H₄³⁺ as a chain with a short middle bond: a lower bound from the local energy of a combination of Slater functions

An electron moves around these fixed nuclei, with positions (x, y, z) in bohr:
  1: charge 1 at (0, 0, −1.44)
  2: charge 1 at (0, 0, −0.4)
  3: charge 1 at (0, 0, 0.4)
  4: charge 1 at (0, 0, 1.44)
E is the ground-state energy. In atomic units, without the constant repulsion between the nuclei, H = −∇²/2 + V, where V is the sum over the nuclei of −(charge)/(distance from the nucleus). Write Δ for ∇².
A variational calculation with many Gaussians gives E ≈ −2.9890 (computed). The task is to prove a lower bound without a basis set.

Terms that are alike share a coefficient, and are written as sums:
  Σ is over all the nuclei
  Σ_B is over nuclei 2 and 3
  Σ_K is over the pair (2, 3), 0.80 apart
  Σ_L is over the pairs (1, 2) and (4, 3), 1.0 apart
Inside a sum, a is the electron's distance from the first nucleus and b from the second. So |∇a| = 1 and Δa = 2/a, and c = ∇a·∇b is the cosine of the angle between the directions to the two nuclei. Also r² = x² + y² + z².

For a positive function P, which may have cusps but no kink across a surface, the local energy of φ = P is
  W = Hφ/φ = V − ΔP/(2P).
For any state ψ, integration by parts gives ⟨ψ|H − W|ψ⟩ = ∫|∇ψ − ψ∇φ/φ|²/2 ≥ 0, so E ≥ inf W (Barta's inequality). If P is a linear combination of fixed functions, W ≥ a given bound is one linear constraint on the coefficients for each point, so the best bound comes from linear programs, and needs no integrals. Only a few constraints are active. Adding a multiple of f to P changes W at the rate ((V − W)f − Δf/2)/P. The sum of these rates, weighted by the active constraints' Lagrange multipliers, is the rate at which the best bound starts to change, so it gives the coefficient's sign. The exception is an f that outgrows P far away, as a negative coefficient would then make P negative. Limits are for ε → 0⁺. Where W diverges, the constraint is that its leading coefficient is not negative, and the rates are those of that coefficient. The rates use the printed coefficients. Multipliers and optimized values are only computed. The multipliers add up to 1, apart from those where W diverges, and negligible ones are left out. “Proved” means that P > 0 and W ≥ the bound were verified for all configurations by interval arithmetic on boxes, with 1/r as a coordinate far away, and with each pole bounded through its coefficient. Proved bounds are rounded down, and the gaps and their percentages come from the bounds and E as printed.

Far away, W tends to −k²/2 if P falls off as exp(−kr), so the bound can only approach E if k ≤ √(−2E) ≈ 2.44. Start with equal orbitals on all the nuclei, P = Σ(exp(−2.2a)). At a nucleus, W has a pole with coefficient 2.2/P minus the charge. For one nucleus of each kind:
  nucleus 1: P ≈ 1.121, coefficient 0.963
  nucleus 2: P ≈ 1.291, coefficient 0.704
No pole is negative, and E ≥ −3.69 is proved, which leaves a gap of 0.70 to the computed E. W is lowest at (0.3, 0, 0), 0.50 from nuclei 2 and 3, which is constraint (1).

Each new term comes from a scan of simple ones, with exponents and constants sized from the variational calculation. Every candidate in turn is added, with all the coefficients roughly optimized, and is set aside if that fails or makes them very large. One of the rest is picked by how close its bound comes to the computed E, with a penalty for a long formula. The other candidates shown are sampled afterwards, favouring those that gain, but leaving out any that beat it or nearly tie. Pairs of the candidates shown are tried too, though some may be skipped. A pair is kept only if it looks clearly better than those tried that include the term picked and have no tiny coefficient. The search also tries dropping a term that it added earlier. These tries are reported only when they are adopted.

Round 1. About 70 candidates are tried for a term βf, including these:
  f = Σ_K(exp(−0.44a − 1.76b) + exp(−1.76a − 0.44b)), Δf = Σ_K((−0.88/a − 3.52/b + 0.1936(17 + 8c)) exp(−0.44a − 1.76b) + (−3.52/a − 0.88/b + 0.1936(17 + 8c)) exp(−1.76a − 0.44b)).
  f = Σ_L(ab exp(−1.1a − 1.1b)), Δf = Σ_L((2a/b + 2b/a − 2.2a(2 + c) − 2.2b(2 + c) + 2c + 2.42ab(1 + c)) exp(−1.1a − 1.1b)). It outgrows P far away, so β ≥ 0.
  f = exp(−4√(2 + r²)), Δf = (16r²/(2 + r²) + 4r²/((2 + r²)√(2 + r²)) − 12/√(2 + r²)) exp(−4√(2 + r²)).
  f = Σ_K((a − b)² exp(−1.1a − 1.1b)), Δf = Σ_K((4(a − b)/a − 2.2(a − b)²/a − 4(a − b)/b − 2.2(a − b)²/b + 4(1 − c) + 2.42(1 + c)(a − b)²) exp(−1.1a − 1.1b)).
With all the coefficients optimized again:
  f | rate at (1) | best β | bound
  Σ_K(exp(−0.44a − 1.76b) + exp(−1.76a − 0.44b)) | 1.2 | 0.26 | −3.52
  Σ_L(ab exp(−1.1a − 1.1b)) | −0.25 | no gain (meaning under about 1% of what is left to gain)
  exp(−4√(2 + r²)) | 0.0086 | 34 | −3.50
  Σ_K((a − b)² exp(−1.1a − 1.1b)) | −1.1 | −0.22 | −3.53
Keep exp(−4√(2 + r²)), so that P = Σ(exp(−2.2a)) + β exp(−4√(2 + r²)).
With β = 40, E ≥ −3.51 is proved, which leaves a gap of 0.52.

Round 2. About 70 candidates are tried for a term γf, including these:
  f = Σ_B(a² exp(−4a)), Δf = Σ_B((6 − 24a + 16a²) exp(−4a)).
  f = Σ_B(exp(−4a)), Δf = Σ_B((16 − 8/a) exp(−4a)).
  f = r² exp(−2.2√(0.5 + r²)), Δf = (6 + 4.84r⁴/(0.5 + r²) + 2.2r⁴/((0.5 + r²)√(0.5 + r²)) − 15.4r²/√(0.5 + r²)) exp(−2.2√(0.5 + r²)). It outgrows P far away, so on its own it needs γ ≥ 0.
  f = Σ_L((a² − b²) exp(−4a)), Δf = Σ_L((−24a + 8b²/a + 16a² − 16b² + 16bc) exp(−4a)).
  f = Σ_L((b² − a²) exp(−6b)), Δf = Σ_L((12a²/b − 36b − 36a² + 24ac + 36b²) exp(−6b)).
  f = exp(−4√(0.5 + r²)), Δf = (16r²/(0.5 + r²) + 4r²/((0.5 + r²)√(0.5 + r²)) − 12/√(0.5 + r²)) exp(−4√(0.5 + r²)).
  f = Σ_L(exp(−1.1a − 2.2b)), Δf = Σ_L((−2.2/a − 4.4/b + 1.21(5 + 4c)) exp(−1.1a − 2.2b)).
With all the coefficients optimized again:
  f | best γ | bound
  Σ_B(a² exp(−4a)) | 0.72 | −3.45
  Σ_B(exp(−4a)) | −0.28 | −3.41
  r² exp(−2.2√(0.5 + r²)) | no gain
  Σ_L((a² − b²) exp(−4a)) | 0.074 | −3.44
  Σ_L((b² − a²) exp(−6b)) | 0.11 | −3.44
  exp(−4√(0.5 + r²)) | 0.29 | −3.49
  Σ_L(exp(−1.1a − 2.2b)) | 0.099 | −3.45
Some of their pairs, including the one that looked best, as γf + δg:
  f | g | best γ, δ | bound
  r² exp(−2.2√(0.5 + r²)) | Σ_L((a² − b²) exp(−4a)) | 0.30, 0.29 | −3.33
  Σ_B(exp(−4a)) | Σ_L((a² − b²) exp(−4a)) | −0.27, 0.043 | −3.37
  Σ_B(a² exp(−4a)) | Σ_L((b² − a²) exp(−6b)) | −0.060, 0.14 | −3.44
  Σ_B(a² exp(−4a)) | Σ_L(exp(−1.1a − 2.2b)) | 0.24, 0.045 | −3.45
Keep r² exp(−2.2√(0.5 + r²)) and Σ_L((a² − b²) exp(−4a)), so that P = Σ(exp(−2.2a)) + β exp(−4√(2 + r²)) + γr² exp(−2.2√(0.5 + r²)) + δ Σ_L((a² − b²) exp(−4a)).
With δ = 0.29, γ = 0.3 and β = 130, E ≥ −3.34 is proved, which leaves a gap of 0.35.

Round 3. So far k = 2.2. Try other values in P = Σ(exp(−ka)) + β exp(−4√(2 + r²)) + γr² exp(−k√(0.5 + r²)) + δ Σ_L((a² − b²) exp(−4a)), optimizing the coefficients for each:
  k = 1.7: −3.75
  k = 1.9: −3.40
  k = 2.1: −3.32
  k = 2.2: −3.33
  k = 2.4: −3.38
Keep k = 2.1, so that P = Σ(exp(−2.1a)) + β exp(−4√(2 + r²)) + γr² exp(−2.1√(0.5 + r²)) + δ Σ_L((a² − b²) exp(−4a)).
With δ = 0.27, γ = 0.08 and β = 110, E ≥ −3.33 is proved, which leaves a gap of 0.34.

Round 4. About 60 candidates are tried for a term ηf, including these:
  f = Σ_L((b − a) exp(−2.1b)), Δf = Σ_L((−2/a + 2/b − 4.2(b − a)/b + 4.2(c − 1) + 4.41(b − a)) exp(−2.1b)).
  f = Σ_L((a − b) exp(−2.1a)), Δf = Σ_L((2/a − 4.2(a − b)/a − 2/b + 4.2(c − 1) + 4.41(a − b)) exp(−2.1a)).
  f = r² exp(−2.1√(2 + r²)), Δf = (6 + 4.41r⁴/(2 + r²) + 2.1r⁴/((2 + r²)√(2 + r²)) − 14.7r²/√(2 + r²)) exp(−2.1√(2 + r²)).
  f = Σ_B(a³ exp(−2.1a)), Δf = Σ_B((12a − 16.8a² + 4.41a³) exp(−2.1a)). It outgrows P far away, so η ≥ 0.
With all the coefficients optimized again:
  f | best η | bound
  Σ_L((b − a) exp(−2.1b)) | 0.039 | −3.30
  Σ_L((a − b) exp(−2.1a)) | 0.15 | −3.26
  r² exp(−2.1√(2 + r²)) | 0.34 | −3.31
  Σ_B(a³ exp(−2.1a)) | no gain
Keep Σ_L((a − b) exp(−2.1a)), so that P = Σ(exp(−2.1a)) + β exp(−4√(2 + r²)) + γr² exp(−2.1√(0.5 + r²)) + δ Σ_L((a² − b²) exp(−4a)) + η Σ_L((a − b) exp(−2.1a)).
With η = 0.2, δ = 0.08, γ = 0.2 and β = 160, E ≥ −3.27 is proved, which leaves a gap of 0.28.

Round 5. The term Σ_L((a² − b²) exp(−4a)) now adds little, as the others alone can reach −3.264.
Drop it, so that P = Σ(exp(−2.1a)) + β exp(−4√(2 + r²)) + γr² exp(−2.1√(0.5 + r²)) + η Σ_L((a − b) exp(−2.1a)).
With η = 0.25, γ = 0.2 and β = 163, E ≥ −3.27 is proved, which leaves a gap of 0.28.
At the optimum, the active constraints are:
  (1) (0, 0, 0.13), 0.27 from nucleus 3: multiplier 0.57
  (2) (1.3, 0, 0.6), 1.3 from nucleus 3: multiplier 0.4
  (3) (0.3, 0, 0.9), 0.58 from nucleus 3: multiplier 0.03

Round 6. About 60 candidates are tried for a term δf, including these:
  f = Σ_K(exp(−2a − 2b)), Δf = Σ_K((−4/a − 4/b + 8 + 8c) exp(−2a − 2b)).
  f = Σ_L((a² − b²) exp(−6a)), Δf = Σ_L((−36a + 12b²/a + 36a² − 36b² + 24bc) exp(−6a)).
  f = Σ_K(exp(−3a − 3b)), Δf = Σ_K((−6/a − 6/b + 18 + 18c) exp(−3a − 3b)).
  f = Σ_L((a² − b²) exp(−4a)).
With all the coefficients optimized again:
  f | rates at (1), (2), (3) | weighted sum | best δ | bound
  Σ_K(exp(−2a − 2b)) | 0.95, −0.051, −0.11 | 0.52 | 0.33 | −3.168
  Σ_L((a² − b²) exp(−6a)) | −0.0052, −0.0010, 0.31 | 0.0059 | no gain
  Σ_K(exp(−3a − 3b)) | 0.75, −0.0080, −0.044 | 0.42 | 0.46 | −3.153
  Σ_L((a² − b²) exp(−4a)) | −0.034, 0.011, 0.72 | 0.0066 | no gain
Keep Σ_K(exp(−3a − 3b)), so that P = Σ(exp(−2.1a)) + β exp(−4√(2 + r²)) + γr² exp(−2.1√(0.5 + r²)) + η Σ_L((a − b) exp(−2.1a)) + δ Σ_K(exp(−3a − 3b)).
With δ = 0.5, η = 0.41, γ = 0.5 and β = 140, E ≥ −3.156 is proved, which leaves a gap of 0.17.
At the optimum, the active constraints are:
  (1) (0.6, 0, 0.8), 0.72 from nucleus 3: multiplier 0.92
  (2) (0.16, 0, 0), 0.43 from nuclei 2 and 3: multiplier 0.08
  (3) (ε, 0, 1.44), on nucleus 4: the coefficient of 1/ε in W, multiplier 0.15

Round 7. About 60 candidates are tried for a term ζf, including these:
  f = Σ_B(a² exp(−2.1a)), Δf = Σ_B((6 − 12.6a + 4.41a²) exp(−2.1a)).
  f = Σ_K((a + b) exp(−1.05a − 1.05b)), Δf = Σ_K((2/a − 2.1(a + b)/a + 2/b − 2.1(a + b)/b − 4.2(1 + c) + 2.205(1 + c)(a + b)) exp(−1.05a − 1.05b)).
  f = exp(−2.1√(2 + r²)), Δf = (4.41r²/(2 + r²) + 2.1r²/((2 + r²)√(2 + r²)) − 6.3/√(2 + r²)) exp(−2.1√(2 + r²)).
  f = Σ_K((a + b)² exp(−1.05a − 1.05b)), Δf = Σ_K((4(a + b)/a − 2.1(a + b)²/a + 4(a + b)/b − 2.1(a + b)²/b + 4(1 + c) − 8.4(1 + c)(a + b) + 2.205(1 + c)(a + b)²) exp(−1.05a − 1.05b)).
  f = Σ_B(a exp(−2.1a)), Δf = Σ_B((2/a − 8.4 + 4.41a) exp(−2.1a)).
With all the coefficients optimized again:
  f | rates at (1), (2), (3) | weighted sum | best ζ | bound
  Σ_B(a² exp(−2.1a)) | 0.085, −0.68, −0.25 | −0.014 | no gain
  Σ_K((a + b) exp(−1.05a − 1.05b)) | 0.19, −0.72, −0.18 | 0.090 | 0.37 | −3.122
  exp(−2.1√(2 + r²)) | 0.014, −0.024, −0.018 | 0.0083 | 2.9 | −3.129
  Σ_K((a + b)² exp(−1.05a − 1.05b)) | 0.38, −1.7, −0.51 | 0.14 | 0.37 | −3.108
  Σ_B(a exp(−2.1a)) | 0.26, −0.17, −0.20 | 0.20 | 0.34 | −3.087
Keep Σ_B(a exp(−2.1a)), so that P = Σ(exp(−2.1a)) + β exp(−4√(2 + r²)) + γr² exp(−2.1√(0.5 + r²)) + η Σ_L((a − b) exp(−2.1a)) + δ Σ_K(exp(−3a − 3b)) + ζ Σ_B(a exp(−2.1a)).
With ζ = 0.34, δ = 0.6, η = 0.409, γ = 0 and β = 102, E ≥ −3.089 is proved, which leaves a gap of 0.10.

In all, P = Σ(exp(−2.1a)) + 102 exp(−4√(2 + r²)) + 0.409 Σ_L((a − b) exp(−2.1a)) + 0.6 Σ_K(exp(−3a − 3b)) + 0.34 Σ_B(a exp(−2.1a))
gives E ≥ −3.089. The gap is 3.3% of the binding energy, −E.